Six neutrons in the 0k17/2 shell with J = 0 and J = 16 pairing: bounds on the lowest I = 32 level

Six neutrons occupy one j = 17/2 orbit, a finite basis of 18 states. In MeV,
H = −n₀ − 0.25 n₁₆,
where n_J counts the pairs of angular momentum J = 0, 2, …, 16. Bound E, the lowest of the two levels with total spin I = 32.

Bounds are rounded outwards (lower ones down, upper ones up), and the certificate's collected terms down. Gaps and percentages come from the printed numbers.

⟨H⟩ depends only on the mean n_J ≥ 0, so minimizing it under any conditions that every state obeys bounds E from below. There are 6·5/2 = 15 pairs, so E ≥ 15·(−1) = −15. Written as a sum over pairs, I² fixes X = 6 n₂ + 20 n₄ + 42 n₆ + 72 n₈ + 110 n₁₀ + 156 n₁₂ + 210 n₁₄ + 272 n₁₆ at I(I + 1) + 6·4·j(j + 1) = 1056 + 1938 = 2994. These sum rules give −6.75, at n₀ ≈ 3.99 and n₁₆ ≈ 11.01.

The square of the rank-k multipole operator (k = 2, …, 17) can't be negative. Recoupled into pairs, it is G_k = 6 + 2 Σ R_k(J) n_J ≥ 0, with R_k(J) = −18{17/2 17/2 J; 17/2 17/2 k} (a 6j symbol). With v particles unpaired (the seniority), the quasi-spin Casimir gives n₀ = (6 − v)(14 − v)/36. Only v = 6 occurs here, so n₀ = 0.

Of these 17 inequalities the minimum violates nine. Each step imposes the violated one that raises the bound most. Only the closest runners-up are named, and bounds come from the unrounded minima.
1. Imposing n₀ ≤ 0 gives E ≥ −2.73, at n₂ ≈ 4.083 and n₁₆ ≈ 10.917. In its place, G₅ (which was −12) would give −4.01, G₇ (which was −7.0) would give −4.37 and G₃ (which was −6.6) would give −4.61.
2. G₅ ≈ 6 − 2 n₀ − 0.983 n₂ + 0.4206 n₄ + 0.8345 n₆ + 0.0042 n₈ − 0.7209 n₁₀ − 0.0181 n₁₂ + 0.707 n₁₄ − 0.9303 n₁₆ is −8.17 there. Imposing G₅ ≥ 0 gives E ≥ −2.59, at n₄ ≈ 0.649, n₆ ≈ 4.01 and n₁₆ ≈ 10.34. In its place, G₃ (which was −5.0) would give −2.64 and G₇ (which was −0.041) would give −2.73.
3. G₄ = 6 + (14212 n₀ + 9229 n₂ + 763 n₄ − 5474 n₆ − 5126 n₈ + 935 n₁₀ + 5489 n₁₂ + 440 n₁₄ − 6256 n₁₆)/7106 is −6.12 there. Imposing G₄ ≥ 0 gives E ≥ −2.21, at n₄ ≈ 3.205, n₁₂ ≈ 1.732, n₁₄ ≈ 1.249 and n₁₆ ≈ 8.814. In its place, G₆ (which was −3.8) would give −2.34.
4. G₆ ≈ 6 + 2 n₀ + 0.6347 n₂ − 0.7703 n₄ − 0.4437 n₆ + 0.6201 n₈ + 0.2212 n₁₀ − 0.6705 n₁₂ + 0.518 n₁₄ − 0.7248 n₁₆ is −3.37 there. Imposing G₆ ≥ 0 gives E ≥ −2.17, at n₂ ≈ 1.08, n₄ ≈ 2.24, n₆ ≈ 0.266, n₁₄ ≈ 2.76 and n₁₆ ≈ 8.65. In its place, G₃ (which was −0.89) would give −2.19.
5. G₃ = 6 − (9044 n₀ + 7091 n₂ + 3241 n₄ − 994 n₆ − 3766 n₈ − 3595 n₁₀ − 329 n₁₂ + 3640 n₁₄ + 1904 n₁₆)/4522 is −3.1 there. Imposing G₃ ≥ 0 gives E ≥ −2.07, at n₂ ≈ 1.15, n₆ ≈ 1.81, n₈ ≈ 0.300, n₁₂ ≈ 1.64, n₁₄ ≈ 1.86 and n₁₆ ≈ 8.25.
Now all 17 hold. For a certificate, subtract the conditions with rounded multipliers, collect terms, and give all 15 pairs the lowest coefficient:
H ≥ H − 1.02 (−n₀) − 0.0761 G₅ − 0.0745 G₄ − 0.0415 G₆ − 0.04 G₃ + 0.000305 (X − 2994)
≥ −2.3058 + 0.0202 n₀ + 0.0162 n₂ + 0.0267 n₄ + 0.0163 n₆ + 0.0163 n₈ + 0.0376 n₁₀ + 0.0163 n₁₂ + 0.0163 n₁₄ + 0.0162 n₁₆
≥ −2.3058 + 15·0.0162 ≥ −2.07.
Leaving out one group at a time, the linear program falls to −2.86 without seniority, to −2.73 without the odd-rank G_k and to −2.59 without the even-rank G_k.

Trial states in this sector bound E from above. One of greatest G₂, with n_J ≈ 0, 0, 0.65, 0.28, 1.01, 1.20, 2.07, 3.60, 6.20, gives E ≤ −1.54. The best I = 32 vector in 5 determinants (9 ms), with n_J ≈ 0, 0, 0.57, 0.25, 1.18, 1.20, 2.02, 3.56, 6.22, gives E ≤ −1.555. The best vector's excess of 0.515 MeV over −2.07 comes from the certificate's terms (multiplier times value in the unrounded state), led by 0.0761·2.28 for G₅ (34%), 0.0745·1.48 for G₄ (21%), 0.0415·2.43 for G₆ (20%), 0.04·2.25 for G₃ (17%) and 0.0214·1.20 for n₁₀ (5%). The other 3% is rounding and smaller terms.

For O of the form a†a†a† (T1) or a†a†a (T2), the three-body terms of O†O + OO† ≥ 0 cancel, which leaves 46 matrix conditions on the n_J, of size ≤ 9. Step 5 violates 13, above all T2 at rank 11/2. That one implies 31 n₀ + 23 n₂ + 17 n₄ + 21 n₆ + 33 n₈ + 19 n₁₀ + 8 n₁₂ + 96 n₁₄ − 62 n₁₆ ≥ 0, where step 5 has −245, and this cut alone gives −1.86. With all 46, a minimum (uncertified) has n_J ≈ 0, 0.44, 0.36, 0.68, 0.68, 1.02, 1.75, 3.48, 6.58.
conditions | E ≥ | gap | time
sum rules | −6.75 | 802% | <1 ms
linear program | −2.07 | 79% | 2 ms
+ T1 | −2.07 | 79% | 30 ms
+ T2 | −1.645 | 14% | 90 ms
Gaps to the upper bound are shares of the 0.648 MeV of binding below −0.907, the mean energy of all states. So −1.645 ≤ E ≤ −1.555 MeV, with the lower bound from the T2 row, whose own certificate isn't printed.

Adding ⟨H⟩ ≤ −1.55 and extremizing each n_J encloses its mean in the true lowest state.
J | linear program | + T1, T2
0 | 0.00 to 0.00 | 0.00 to 0.00
2 | 0.00 to 1.36 | 0.00 to 0.77
4 | 0.00 to 2.45 | 0.00 to 1.17
6 | 0.00 to 2.70 | 0.00 to 1.50
8 | 0.00 to 3.16 | 0.07 to 2.08
10 | 0.00 to 4.57 | 0.51 to 2.42
12 | 0.00 to 5.27 | 1.56 to 2.97
14 | 0.91 to 5.31 | 3.07 to 4.04
16 | 6.20 to 8.25 | 6.20 to 6.58
An average state has n₁₆ = 55/17, so the lowest one has at least 1.9 times as many J = 16 pairs.